H₅⁴⁺ as a bow tie: a lower bound from the local energy, built term by term

An electron moves around these fixed nuclei, with positions (x, y, z) in bohr:
  1: charge 1 at (0, 0, 0)
  2: charge 1 at (2.09, 0.96, 0)
  3: charge 1 at (2.09, −0.96, 0)
  4: charge 1 at (−2.09, 0.96, 0)
  5: charge 1 at (−2.09, −0.96, 0)
E is the ground-state energy. In atomic units, without the constant repulsion between the nuclei, H = −∇²/2 + V, where V is the sum over the nuclei of −(charge)/(distance from the nucleus). Write Δ for ∇².
A variational calculation with many Gaussians gives E ≈ −2.2980 (computed). The task is to prove a lower bound without a basis set.

Terms that are alike share a coefficient, and are written as sums:
  Σ is over all the nuclei
  Σ_A is over nucleus 1
  Σ_B is over nuclei 2, 3, 4 and 5
  Σ_K is over the pairs (2, 3) and (4, 5), 1.9 apart
  Σ_L is over the pairs (1, 2), (1, 3), (1, 4) and (1, 5), 2.3 apart
Inside a sum, a is the electron's distance from the first nucleus and b from the second. So |∇a| = 1 and Δa = 2/a, and c = ∇a·∇b is the cosine of the angle between the directions to the two nuclei. Also r² = x² + y² + z².

The local energy of φ = exp(−S) is
  W = Hφ/φ = V + ΔS/2 − |∇S|²/2.
For any state ψ, integration by parts gives ⟨ψ|H − W|ψ⟩ = ∫|∇ψ − ψ∇φ/φ|²/2 ≥ 0, so E ≥ inf W (Barta's inequality). Here S must be finite inside the region. It may have cusps, but no kink across a surface, which would add a delta function to W. W is concave in the coefficients of S, so optimizing them is a convex problem with one constraint for each configuration, and only a few constraints are active. Adding a multiple of f to S changes W at the rate Δf/2 − ∇S·∇f. It can raise the best bound by at most its coefficient times the sum of these rates, weighted by the active constraints' Lagrange multipliers. Limits are for ε → 0⁺. Where W diverges, the constraint is that its leading coefficient is not negative, and the rates are those of that coefficient. The rates use the printed coefficients. Multipliers and optimized values are only computed. The multipliers add up to 1, apart from those where W diverges, and negligible ones are left out. “Proved” means that W ≥ the bound was verified for all configurations by interval arithmetic on boxes, with 1/r as a coordinate far away, and with each pole bounded through its coefficient. Proved bounds are rounded down, and the gaps and their percentages come from the bounds and E as printed.

Start with S = α Σ_A(a) + β Σ_B(a), a product of orbitals on all the nuclei. W's poles at the nuclei must not be negative, so α ≥ 1 and β ≥ 1. But far away all the ∇a are parallel, so |∇S|² tends to at least 25, and the best bound is only −25/2. S needs each cusp only near its own nucleus.

Each new term comes from a scan of simple ones, with additive constants sized from the variational calculation. Every candidate in turn is added, with all the coefficients roughly optimized, and one is picked by how close its bound comes to the computed E, with a penalty for a long formula. The other candidates shown are sampled afterwards, favouring those that gain, but leaving out any that beat it or nearly tie. Pairs of the candidates shown are tried too, though some may be skipped. A pair is kept only if it looks clearly better than those tried that include the term picked and have no tiny coefficient. The search also tries dropping a term that it added earlier, or changing any additive constant in it. These tries are reported only when they are adopted.

Round 1. About 130 candidates are tried for a term γf, including these:
  f = ln(Σ(a)), for which, with m for the sum, ∇m = Σ((1)∇a), Δm = Σ(2/a) and Δf = Δm/m − |∇m|²/m².
  f = Σ_L(1/(a² + b²)), Δf = Σ_L(−12/(a² + b²)² + 8a²/(a² + b²)³ + 8b²/(a² + b²)³ + 16abc/(a² + b²)³).
  f = Σ_K(1/(a² + b²)), Δf = Σ_K(−12/(a² + b²)² + 8a²/(a² + b²)³ + 8b²/(a² + b²)³ + 16abc/(a² + b²)³).
  f = ln(2 Σ_A(exp(−a)) + Σ_B(exp(−a))).
  f = Σ_K(1/(a + b)), Δf = Σ_K(−2/(a(a + b)²) − 2/(b(a + b)²) + 4(1 + c)/(a + b)³).
  f = z²/(0.5 + r²)², Δf = 2/(0.5 + r²)² − 28z²/(0.5 + r²)³ + 24r²z²/(0.5 + r²)⁴.
With all the coefficients optimized again:
  f | best γ | bound
  ln(Σ(a)) | 22 | −8.18
  Σ_L(1/(a² + b²)) | no gain (meaning under about 1% of what is left to gain)
  Σ_K(1/(a² + b²)) | no gain
  ln(2 Σ_A(exp(−a)) + Σ_B(exp(−a))) | −1.3 | −2.35
  Σ_K(1/(a + b)) | −7.1 | −5.85
  z²/(0.5 + r²)² | no gain
Keep ln(2 Σ_A(exp(−a)) + Σ_B(exp(−a))), so that S = α Σ_A(a) + β Σ_B(a) + γ ln(2 Σ_A(exp(−a)) + Σ_B(exp(−a))).
With γ = −1.28, β = 0.15 and α = −0.066, E ≥ −2.355 is proved, which leaves a gap of 0.057 to the computed E.
At the optimum, the active constraints are:
  (1) (1.3, 0, 0.6), 1.4 from nuclei 1, 2 and 3: multiplier 0.78
  (2) (2.8, 1, 0), 0.71 from nucleus 2: multiplier 0.22
  (3) (ε, 0, 0), on nucleus 1: εW → α − 0.833γ − 1 (to three digits), multiplier 0.17

Round 2. About 130 candidates are tried for a term δf, including these:
  f = Σ_K(ln(0.5 + (a − b)²)), Δf = Σ_K(4(a − b)/(a(0.5 + (a − b)²)) − 4(a − b)/(b(0.5 + (a − b)²)) + 4(1 − c)/(0.5 + (a − b)²) + 8(a − b)²(c − 1)/(0.5 + (a − b)²)²).
  f = Σ_K(ln(5 + (a − b)²)), Δf = Σ_K(4(a − b)/(a(5 + (a − b)²)) − 4(a − b)/(b(5 + (a − b)²)) + 4(1 − c)/(5 + (a − b)²) + 8(a − b)²(c − 1)/(5 + (a − b)²)²).
  f = √(5 + r²), Δf = 3/√(5 + r²) − r²/((5 + r²)√(5 + r²)).
  f = Σ_L(ab/(0.3 + a + b)), Δf = Σ_L(2a/(b(0.3 + a + b)) + 2b/(a(0.3 + a + b)) + 2c/(0.3 + a + b) − 2a(2 + c)/(0.3 + a + b)² − 2b(2 + c)/(0.3 + a + b)² + 4ab(1 + c)/(0.3 + a + b)³).
  f = Σ_L((a − b)²), Δf = Σ_L(12 − 4a/b − 4b/a − 4c).
  f = ln(Σ(exp(−2a))), for which, with m for the sum, ∇m = Σ((−2 exp(−2a))∇a), Δm = Σ((4 − 4/a) exp(−2a)) and Δf = Δm/m − |∇m|²/m².
With all the coefficients optimized again:
  f | rates at (1), (2), (3) | weighted sum | best δ | bound
  Σ_K(ln(0.5 + (a − b)²)) | 4.4, −0.68, 0 | 3.3 | 0.0067 | −2.343
  Σ_K(ln(5 + (a − b)²)) | 0.44, −0.047, 0 | 0.33 | 0.054 | −2.339
  √(5 + r²) | 0.21, −0.99, 0 | −0.054 | −0.13 | −2.350
  Σ_L(ab/(0.3 + a + b)) | −0.0062, −2.1, 3.5 | 0.13 | 0.021 | −2.353
  Σ_L((a − b)²) | 3.3, −6.4, −18 | −1.9 | −0.0048 | −2.348
  ln(Σ(exp(−2a))) | 0.71, 0.54, −1.9 | 0.35 | 0.055 | −2.340
Keep Σ_K(ln(5 + (a − b)²)), so that S = α Σ_A(a) + β Σ_B(a) + γ ln(2 Σ_A(exp(−a)) + Σ_B(exp(−a))) + δ Σ_K(ln(5 + (a − b)²)).
With δ = 0.053, γ = −1.3, β = 0.146 and α = −0.08, E ≥ −2.341 is proved, which leaves a gap of 0.043.
At the optimum, the active constraints are:
  (1) (1.2, 0, 0.5), 1.3 from nucleus 1: multiplier 0.43
  (2) (0, 0.9, 0), 0.90 from nucleus 1: multiplier 0.4
  (3) (2.6, 1.2, 0), 0.56 from nucleus 2: multiplier 0.17
  (4) (ε, 0, 0), on nucleus 1: εW → α − 0.833γ − 1 (to three digits), multiplier 0.13

Round 3. About 120 candidates are tried for a term ηf, including these:
  f = Σ_B(√(5 + a²)), Δf = Σ_B(3/√(5 + a²) − a²/((5 + a²)√(5 + a²))).
  f = Σ_B(√(2 + a²)), Δf = Σ_B(3/√(2 + a²) − a²/((2 + a²)√(2 + a²))).
  f = ln(0.5 Σ_A(exp(−0.8a)) + Σ_B(exp(−0.8a))).
One more from the sample is left out, because its weighted sum of rates is unreliable.
With all the coefficients optimized again:
  f | rates at (1), (2), (3), (4) | weighted sum | best η | bound
  Σ_B(√(5 + a²)) | 0.94, 0.40, −2.7, 0 | 0.11 | 0.065 | −2.336
  Σ_B(√(2 + a²)) | 1.1, 0.37, −2.8, 0 | 0.15 | 0.13 | −2.330
  ln(0.5 Σ_A(exp(−0.8a)) + Σ_B(exp(−0.8a))) | −0.14, 0.15, 0.20, −0.35 | −0.012 | no gain
Keep Σ_B(√(2 + a²)), so that S = α Σ_A(a) + β Σ_B(a) + γ ln(2 Σ_A(exp(−a)) + Σ_B(exp(−a))) + δ Σ_K(ln(5 + (a − b)²)) + η Σ_B(√(2 + a²)).
With η = 0.13, δ = 0.055, γ = −1.35, β = 0.044 and α = −0.123, E ≥ −2.331 is proved, which leaves a gap of 0.033.
At the optimum, the active constraints are:
  (1) (1.2, 0.2, 0), 1.2 from nuclei 1 and 2: multiplier 0.45
  (2) (0, 1.1, 0), 1.1 from nucleus 1: multiplier 0.34
  (3) (3, 1.3, 0), 0.97 from nucleus 2: multiplier 0.18
  (4) (2.28, 1.09, 0), 0.23 from nucleus 2: multiplier 0.03
  (5) (ε, 0, 0), on nucleus 1: εW → α − 0.833γ − 1 (to three digits), multiplier 0.14

Round 4. About 110 candidates are tried for a term ζf, including these:
  f = √(5 + r²).
  f = ln(Σ(exp(−2a))).
  f = z²/√(5 + r²), Δf = −7z²/((5 + r²)√(5 + r²)) + 3r²z²/((5 + r²)²√(5 + r²)) + 2/√(5 + r²).
  f = Σ_L((a − b)⁴), Δf = Σ_L(8(a − b)³/a − 8(a − b)³/b + 24(1 − c)(a − b)²).
  f = Σ_L(a/(3 + b)), Δf = Σ_L(2/(a(3 + b)) − 2a/(b(3 + b)²) − 2c/(3 + b)² + 2a/(3 + b)³).
With all the coefficients optimized again:
  f | rates at (1), (2), (3), (4), (5) | weighted sum | best ζ | bound
  √(5 + r²) | 0.38, 0.056, −1.1, −0.83, 0 | −0.033 | −0.10 | −2.328
  ln(Σ(exp(−2a))) | 0.34, 0.96, 1.5, −5.1, −1.9 | 0.33 | 0.043 | −2.321
  z²/√(5 + r²) | 0.39, 0.40, 0.25, 0.30, 0 | 0.37 | 0.010 | −2.326
  Σ_L((a − b)⁴) | −38, 40, −37, −190, −190 | −42 | −0.00016 | −2.325
  Σ_L(a/(3 + b)) | 0.32, −0.20, −0.61, −1.4, 0.75 | 0.029 | 0.058 | −2.328
Keep ln(Σ(exp(−2a))), so that S = α Σ_A(a) + β Σ_B(a) + γ ln(2 Σ_A(exp(−a)) + Σ_B(exp(−a))) + δ Σ_K(ln(5 + (a − b)²)) + η Σ_B(√(2 + a²)) + ζ ln(Σ(exp(−2a))).
With ζ = 0.04, η = 0.13, δ = 0.04, γ = −1.454, β = 0.038 and α = −0.134, E ≥ −2.323 is proved, which leaves a gap of 0.025.

So far, S = −0.134 Σ_A(a) + 0.038 Σ_B(a) − 1.454 ln(2 Σ_A(exp(−a)) + Σ_B(exp(−a))) + 0.04 Σ_K(ln(5 + (a − b)²)) + 0.13 Σ_B(√(2 + a²)) + 0.04 ln(Σ(exp(−2a)))
gives E ≥ −2.323. The gap is 1.1% of the binding energy, −E.

The search went further. Those steps are left out, as each gained little or was not proved, but they did lead to a better bound. The best one proved is E ≥ −2.321, which leaves a gap of 0.023, and comes from
  S = −0.146 Σ_A(a) + 0.03 Σ_B(a) − 1.48 ln(2 Σ_A(exp(−a)) + Σ_B(exp(−a))) + 0.068 Σ_K(ln(5 + (a − b)²)) + 0.14 Σ_B(√(2 + a²)) + 0.044 ln(Σ(exp(−2a))) − 0.014 Σ_K(ln(2 + (a − b)²)).